Bounds on ground-state correlations in the t–J model on the frustrated diamond chain at n = 5/6

Spin-½ electrons move on an infinite one-dimensional lattice with sites A, B and C in each cell, and the operators c are projected so that no site is doubly occupied. Each cell's bonds, with the far end's cell offset in brackets, are of two types:
  α (sides): A–B, A–C, B–A(1), C–A(1), with t = −1, J = 0.2
  β (short diagonals): B–C, with t = −0.3, J = 0.02
Coordination numbers are 4 for A, and 3 for B and C.

  H = Σ_bonds [−t T_ij + J(S_i·S_j − (1/4) n_i n_j)],

with T_ij = Σ_σ (c†_iσ c_jσ + h.c.), n_i = n_i↑ + n_i↓ and S_i the spin at i. There are n = 5/6 electrons per site, or 5/2 per cell, and e is the ground-state energy per site. What can be proved about ⟨n(A0) n(B0)⟩ and ⟨n(B0)⟩ and about other local means, in any ground state averaged over the translations and point symmetries of H? Sites are named by position, so B1 is site B of cell 1.

Bounds and proved ranges are rounded outwards (lower ends down, upper ends up), and a tiny safety margin can shift even round values. Percentages and ratios come from the printed numbers.

Averaging also over spin rotations changes none of the means bounded here. The state's expectation values (moments) have the given density, and obey four more kinds of constraint. Minimizing and maximizing a mean over all symmetric moments that do so is a semidefinite program, whose dual certifies the range.

Positivity: ⟨O†O⟩ ≥ 0 for every O on one bond, and for all linear combinations of the following. Operators are taken from windows: those of radius 0 to 5, counted in bonds, around the site B0 hold 1, 4, 8, 10, 14 and 16 sites. The largest supplies c_i. That of radius 2 supplies S_i; n_i; c†_i c_j; c_i c_j; ñ_i c_j; S_i c_j; S_i S_j. Here a pair i, j is a bond; ñ_i = n_i − 2/3. Adjoints and all spin components are included. Positivity is also imposed for all O on the sites A0 B0 C0 A1 B1. These involve 768 moments and give e ≥ −0.5289.

Energy: a ground state lies below every trial state. Uncorrelated sites, filled at random, have energy −41/864. A Fermi sea with one fixed spin direction on each site (a net spin of 0.42 per site) gives e ≤ −0.4501. Matrix-product states of bond dimension 16, 40 and 100 give e ≤ −0.5010, −0.5027 and −0.5029. So the moments' energy is held below −0.5029.

Stationarity: ⟨[H, O]⟩ = 0 for every number-conserving O. A search among O of low degree gave 13 independent equations with no new moments, raising the bound to −0.5281. An example follows. We write S_ij = ½ c†_i σ c_j + h.c. (σ being the Pauli matrices).
O = Σ_σ c†_iσ c_jσ − h.c., with i = B1, j = A1, gives after merging equivalent terms
  2⟨n(A1)⟩ − 2⟨n(B1)⟩ + 0.3⟨T(A1,B1)⟩ − ⟨T(B1,C1)⟩ + ⟨T(A1,A2)⟩ − ⟨T(B0,B1)⟩ − ⟨T(C0,B1)⟩ + 0.5⟨n(A1) T(B1,C1)⟩ − 0.105⟨n(B1) T(A1,C1)⟩ − 2⟨S(A1)·S(B1,C1)⟩ + 0.42⟨S(B1)·S(A1,C1)⟩ − 0.05⟨n(A1) T(B1,A2)⟩ − 0.5⟨n(B1) T(A1,A2)⟩ + 0.2⟨S(A1)·S(B1,A2)⟩ + 2⟨S(B1)·S(A1,A2)⟩ + 0.05⟨n(B0) T(A1,B1)⟩ + 0.5⟨n(A1) T(B0,B1)⟩ − 0.2⟨S(B0)·S(A1,B1)⟩ − 2⟨S(A1)·S(B0,B1)⟩ + 0.05⟨n(C0) T(A1,B1)⟩ + 0.5⟨n(A1) T(C0,B1)⟩ − 0.2⟨S(C0)·S(A1,B1)⟩ − 2⟨S(A1)·S(C0,B1)⟩ = 0.
Without stationarity, the moments found at the lowest and highest ⟨n(A0) n(B0)⟩ make it −0.54 and 0.55.

Stability: the state is a ground state of H − μN for some chemical potential μ, so ⟨O†[H − μN, O]⟩ ≥ 0. This is imposed for linear combinations of one-site operators from the window of radius 2. Since μ is unknown, they have to conserve N. For Hermitian O it is the sum rule ⟨[O, [H, O]]⟩ ≥ 0:
  O = n(A0) gives −4⟨T(A0,B0)⟩ ≥ 0;
  O = Sᶻ(A0) gives −⟨T(A0,B0)⟩ − (8/15)⟨S(A0)·S(B0)⟩ ≥ 0.

The table has the proved ranges as constraints are added, and then as some are weakened again.
constraints | ⟨n(A0) n(B0)⟩ | ⟨n(B0)⟩ | seconds
single bonds and energy | 0.5397 to 0.7404 | 0.7705 to 0.9603 | <0.1
positivity and energy | 0.5940 to 0.6824 | 0.8204 to 0.9077 | 6
+ stationarity | 0.6269 to 0.6595 | 0.8519 to 0.8773 | 5
+ stability | 0.6269 to 0.6595 | 0.8519 to 0.8773 | 5
all four, with the mean-field ceiling −0.4501 | 0.6113 to 0.6920 | 0.8331 to 0.8961 | 5
no energy ceiling | 0.5166 to 0.8334 | 0.7499 to 0.9839 | 4
no energy ceiling and no stability | 0.5153 to 0.8334 | 0.7499 to 0.9852 | 4
For ⟨n(A0) n(B0)⟩, stationarity narrows the range by 63%. With no ceiling it is 9.7 times as wide. For ⟨n(B0)⟩, stationarity narrows the range by 71%. With no ceiling it is 9.2 times as wide.

With all constraints, the proved ranges are these, beside uncertified values.
mean | bonds apart | proved range | best trial state | mean field
⟨n(B0)⟩ | 0 | 0.8519 to 0.8773 | 0.8634 | 0.8676
⟨n(A0)⟩ | 0 | 0.745 to 0.797 | 0.773 | 0.765
⟨T(B0,C0)⟩ | 1 | −0.297 to −0.052 | −0.273 | −0.265
⟨T(A0,B0)⟩ | 1 | −0.331 to −0.278 | −0.298 | −0.318
⟨T(A0,A1)⟩ | 2 | −0.339 to 0.343 | −0.030 | −0.300
⟨T(B0,C1)⟩ | 2 | −0.199 to 0.243 | 0.052 | −0.168
⟨S(B0)·S(C0)⟩ | 1 | −0.069 to 0.189 | 0.182 | 0.184
⟨S(A0)·S(B0)⟩ | 1 | −0.229 to 0.027 | −0.136 | 0.160
⟨S(B0)·S(C1)⟩ | 2 | −0.492 to 0.164 | −0.158 | 0.186
⟨S(A0)·S(A1)⟩ | 2 | −0.281 to 0.135 | 0.024 | 0.141
⟨n(A0) n(B0)⟩ | 1 | 0.6269 to 0.6595 | 0.6412 | 0.6383
⟨n(B0) n(C0)⟩ | 1 | 0.703 to 0.756 | 0.727 | 0.735
⟨n(A0) n(A1)⟩ | 2 | 0.512 to 0.613 | 0.573 | 0.562
⟨n(B0) n(C1)⟩ | 2 | 0.707 to 0.762 | 0.736 | 0.746

The sign of the spin correlation is left open for ⟨S(B0)·S(C0)⟩, ⟨S(A0)·S(B0)⟩, ⟨S(B0)·S(C1)⟩ and ⟨S(A0)·S(A1)⟩. The ranges prove, for instance, ⟨n(B0)⟩ > ⟨n(A0)⟩, ⟨n(B0) n(C0)⟩ > ⟨n(A0) n(B0)⟩ and ⟨n(B0) n(C1)⟩ > ⟨n(A0) n(A1)⟩. They exclude the mean-field value of ⟨S(A0)·S(B0)⟩, ⟨S(B0)·S(C1)⟩ and ⟨S(A0)·S(A1)⟩. The energy itself is known to 5.5% of the 0.4554 gained over the uncorrelated sites: −0.5281 ≤ e ≤ −0.5029.